Two-sided bounds on the π ionization energies of quinoline

Quinoline, C₉H₇N, has the SMILES c1ccc2ncccc2c1, whose order numbers its heavy atoms. It is held planar, with these (y, z) in Å: C1 (0.55, −2.35), C2 (−0.87, −2.32), C3 (−1.54, −1.12), C4 (−0.83, 0.11), N5 (−1.53, 1.28), C6 (−0.85, 2.41), C7 (0.56, 2.49), C8 (1.29, 1.32), C9 (0.61, 0.08), C10 (1.27, −1.18). Hydrogens lie on the outer bisectors, with C–H = 1.09 Å. Ĥ is the Coulomb Hamiltonian of 8 of its 10 valence π electrons (60 electrons in all are frozen) in 8 orbitals: π₂² π₃² π₄² π₅² of Hartree–Fock (RHF) in 6-31G, and the lowest 4 of the 5 virtual π combinations closest to the STO-3G space. Its rounded integrals define a finite-basis problem, not the continuum one. Energies are in eV, with totals counted from E(RHF) = −399.192 Eh. The Fock levels are π₂ −12.68 (21% on C1), π₃ −11.23 (27% on C8), π₄ −8.95, π₅ −8.37, π₆ 4.05 (22% on C8), π₇ 5.36 (22% on C4), π₈ 7.45 and π₉ 9.81. Percentages are uncertified weights of orbitals on atoms and, below, of vectors in excitations i → a of the RHF determinant (only the largest are listed).

ψ is the lowest of 1764 ¹A′ states (in Cs). Bound the vertical ionization energies I₁ ≤ I₂ ≤ …, counted within each symmetry, to ²A″ states of C₉H₇N⁺ in the same orbitals, with trial spaces of up to n + 1 holes and n particles (1h, 2h1p, …) and sharp floors under higher levels. Bounds are rounded outwards. Widths are taken from the printed bounds; other table entries, intermediate steps and diagnostics use unrounded values.

As exceptions, the intervals for I + ε and comparisons between bounds come from the printed numbers. In the tables, the Ritz value θ₁ is an upper bound, and so is rounded up.

A converged Temple bound fixes ψ's energy at −2.1538. Counted from there, Ritz values θ_j are upper bounds on I_j. Let W be the Gram matrix of their residuals, with W₁₁ = σ₁². Let β_m be level m + 1, rounded down after an untimed diagonalization and proved by a Cholesky factorization, so that I_(m+1) ≥ β_m. If θ_m < β_m, the eigenvalues of the m×m matrix θ_j δ_jk − W_jk/√((β_m − θ_j)(β_m − θ_k)) are lower bounds on I₁ to I_m (Lehmann; Temple for m = 1).

²A″ has 2352 states, beginning with 89% π₅ hole, 89% π₄ hole, 83% π₃ hole and 73% π₂ hole, and β₁ = 9.06, β₂ = 11.02 and β₃ = 11.84. The bare π₅ hole has θ = 8.370 + 2.154, and 24% of its variance is from 2h1p terms; its largest part is 7.4% π₃ π₄ π₅ → π₇ π₈. At 3h2p, θ₁ = 8.623, θ₂ = 9.185, W₁₁ = 4.288, W₂₂ = 4.223 and |W₁₂| = 0.04037. Temple gives I₁ ≥ 8.623 − 4.288/(9.06 − 8.623) > −1.20. For m = 2 the diagonal is 8.623 − 4.288/2.397 = 6.83 and 9.185 − 4.223/1.835 = 6.88, and the coupling 0.04037/√(2.397×1.835) = 0.0192, so I₁ ≥ 6.82 and I₂ ≥ 6.89.
space | size | ms | θ₁ | σ₁ | I₁ ≥ (m = 1) | I₁ ≥ (m = 2) | I₁ ≥ (m = 3) | I₂ without β₁ | I₃ without β₂
1h | 4 | 24 | 10.53 | 6.33 | – | – | – | ≤ 11.11 | ≤ 13.38
2h1p | 68 | 24 | 9.85 | 5.37 | – | −53.72 | – | [−14.67, 10.55] | ≤ 12.57
3h2p | 412 | 36 | 8.63 | 2.07 | −1.20 | 6.82 | 3.21 | [7.29, 9.19] | [7.59, 11.19]
4h3p | 1176 | 290 | 8.56 | 1.38 | 4.80 | 7.77 | 7.79 | [7.97, 9.13] | [8.28, 11.09]
5h4p | 1940 | 1900 | 8.506 | 0.309 | 8.333 | 8.467 | 8.476 | [9.033, 9.068] | [10.87, 11.03]
6h5p | 2284 | 3000 | 8.5041 | 0.155 | 8.4609 | 8.4945 | 8.4968 | [9.054, 9.067] | [10.973, 11.024]
At 6h5p, m = 3 is 5.9 times as tight as Temple.

The best bounds, including those from β, compare with Koopmans' theorem (ε is the Fock level, as rounded) as follows, for the distinct tabulated levels enclosed to within 2 eV:
state | largest part | I | width/I | Koopmans' −ε | I + ε
1 ²A″ | 89% π₅ hole | [8.4968, 8.5041] | 0.086% | 8.37 | [0.1268, 0.1341]
2 ²A″ | 89% π₄ hole | [9.06, 9.067] | 0.077% | 8.95 | [0.110, 0.117]
3 ²A″ | 83% π₃ hole | [11.02, 11.024] | 0.036% | 11.23 | [−0.210, −0.206]